Landau levels with both Rashba and Dresselhaus coupling

An electron in the continuum plane has H = ½π² + 0.2(σ_xπ_y − σ_yπ_x) + 0.8(σ_xπ_x − σ_yπ_y), with π = p + 0.25(−y, x) for a field B = 0.5, Pauli matrices σ and ħ = m = e = 1. With n the Landau index, the parity (−1)ⁿσ_z is conserved. Enclose E, the second Landau level of parity +1.

Bounds, including intermediate ones, are rounded outwards (lower ones down, upper ones up). Relative gaps and percentages come from the printed numbers.

The state (n, σ_z) has energy ½(n + ½). The Rashba term joins (n, ↑) to (n + 1, ↓), with the squared element 2·0.5·0.2²(n + 1) = 0.04(n + 1). The Dresselhaus term joins (n, ↓) to (n + 1, ↑), with 0.64(n + 1). The sector is a chain with energies aᵢ and bonds bᵢ from i to i + 1:
i | n, spin | aᵢ | bᵢ²
0 | 0, ↑ | 0.25 | 0.04
1 | 1, ↓ | 0.75 | 1.28
2 | 2, ↑ | 1.25 | 0.12
3 | 3, ↓ | 1.75 | 2.56
4 | 4, ↑ | 2.25 | 0.2
5 | 5, ↓ | 2.75 | 3.84
6 | 6, ↑ | 3.25 | 0.28
7 | 7, ↓ | 3.75 | 5.12
8 | 8, ↑ | 4.25 | 0.36
9 | 9, ↓ | 4.75 | 6.4
10 | 10, ↑ | 5.25 | 0.44
11 | 11, ↓ | 5.75 | 7.68

Cutting the chain gives upper bounds. For lower bounds, Cauchy–Schwarz trades each bond b of the tail for shifts −w and −b²/w of its two sites. If the tail then stays above ε, there are at most as many levels below ε as negative pivots dᵢ = aᵢ − ε − bᵢ²/dᵢ₊₁.

Keep 5 sites, with w alternating between 0.19 and 1.4 from b₄ on. Site 5 becomes 2.75 − 1.4 − 0.2/0.19 ≥ 0.297, and site 6 becomes 3.25 − 0.19 − 3.84/1.4 ≥ 0.317. Every two sites these rise by 0.58 and 0.086. At ε = 0.243:
  d₄ = 2.007 − 0.19 ≈ 1.817
  d₃ = 1.507 − 2.56/1.817 ≈ 0.098084
  d₂ = 1.007 − 0.12/0.098084 ≈ −0.2164
  d₁ = 0.507 + 1.28/0.2164 ≈ 6.42
  d₀ = 0.007 − 0.04/6.42 ≈ 0.00077
With one negative pivot, E ≥ 0.243. The plain cut at ε = 0.264 has
  d₄ = 1.986
  d₃ = 1.486 − 2.56/1.986 ≈ 0.19698
  d₂ = 0.986 − 0.12/0.19698 ≈ 0.3768
  d₁ = 0.486 − 1.28/0.3768 ≈ −2.911
  d₀ = −0.014 + 0.04/2.911 ≈ −0.00026
With two negative pivots, E ≤ 0.264.

Keep 10 sites, with w alternating between 1.4 and 0.11 from b₉ on. Site 10 becomes 5.25 − 0.11 − 6.4/1.4 ≥ 0.5685714, and site 11 becomes 5.75 − 1.4 − 0.44/0.11 ≥ 0.3500000. Every two sites these rise by 0.086 and 0.27. At ε = 0.2463601:
  d₉ = 4.5036399 − 1.4 ≈ 3.1036399
  d₈ = 4.0036399 − 0.36/3.1036399 ≈ 3.88764706
  d₇ = 3.5036399 − 5.12/3.88764706 ≈ 2.18664792
  d₆ = 3.0036399 − 0.28/2.18664792 ≈ 2.875590022
  d₅ = 2.5036399 − 3.84/2.875590022 ≈ 1.168261779
  d₄ = 2.0036399 − 0.2/1.168261779 ≈ 1.832445392
  d₃ = 1.5036399 − 2.56/1.832445392 ≈ 0.106599633
  d₂ = 1.0036399 − 0.12/0.106599633 ≈ −0.1220675
  d₁ = 0.5036399 + 1.28/0.1220675 ≈ 10.98964
  d₀ = 0.0036399 − 0.04/10.98964 ≈ 0.00000011
With one negative pivot, E ≥ 0.2463601. The plain cut at ε = 0.2463670 has
  d₉ = 4.503633
  d₈ = 4.003633 − 0.36/4.503633 ≈ 3.9236975
  d₇ = 3.503633 − 5.12/3.9236975 ≈ 2.1987414
  d₆ = 3.003633 − 0.28/2.1987414 ≈ 2.87628742
  d₅ = 2.503633 − 3.84/2.87628742 ≈ 1.16857866
  d₄ = 2.003633 − 0.2/1.16857866 ≈ 1.832484915
  d₃ = 1.503633 − 2.56/1.832484915 ≈ 0.106622864
  d₂ = 1.003633 − 0.12/0.106622864 ≈ −0.12182917
  d₁ = 0.503633 + 1.28/0.12182917 ≈ 11.010148
  d₀ = 0.003633 − 0.04/11.010148 ≈ −0.000000012
With two negative pivots, E ≤ 0.2463670.

In exact arithmetic, with gaps relative to the cyclotron energy 0.5:
sites | first w | lower | upper | relative gap | seconds
2 | 1.4 | −0.01 | 0.83 | 1.7 | 0.03
3 | 0.39 | 0.03 | 0.30 | 0.54 | 0.03
4 | 1.5 | 0.213 | 0.291 | 0.16 | 0.04
5 | 0.19 | 0.243 | 0.264 | 0.042 | 0.04
6 | 1.4 | 0.244 | 0.258 | 0.028 | 0.03
8 | 1.4 | 0.24631 | 0.24681 | 0.0010 | 0.04
10 | 1.4 | 0.2463601 | 0.2463670 | 1.4e-5 | 0.03
12 | 1.4 | 0.246360814 | 0.246360863 | 9.8e-8 | 0.04

The eigenstate's weights on sites 0 to 9 are about 0.6216, 2.1e-4, 0.0177, 0.1868, 0.1424, 0.0208, 0.0097, 5.7e-4, 1.9e-4 and 6.7e-6 (uncertified). They give ⟨σ_z⟩ ≈ 0.583. Second-order perturbation theory from site 1 gives 0.75 + 0.04/0.5 − 1.28/0.5 ≈ −1.730, which is below the best lower bound by 395% of 0.5.

The first three levels of each parity:
parity | level | lower | upper
+1 | 1 | −0.25691 | −0.25690
+1 | 2 | 0.24636 | 0.24637
+1 | 3 | 0.36566 | 0.36567
−1 | 1 | −0.38102 | −0.38101
−1 | 2 | 0.04090 | 0.04091
−1 | 3 | 0.63496 | 0.63497
The ground level has parity −1, and the first gap lies between 0.12410 and 0.12412.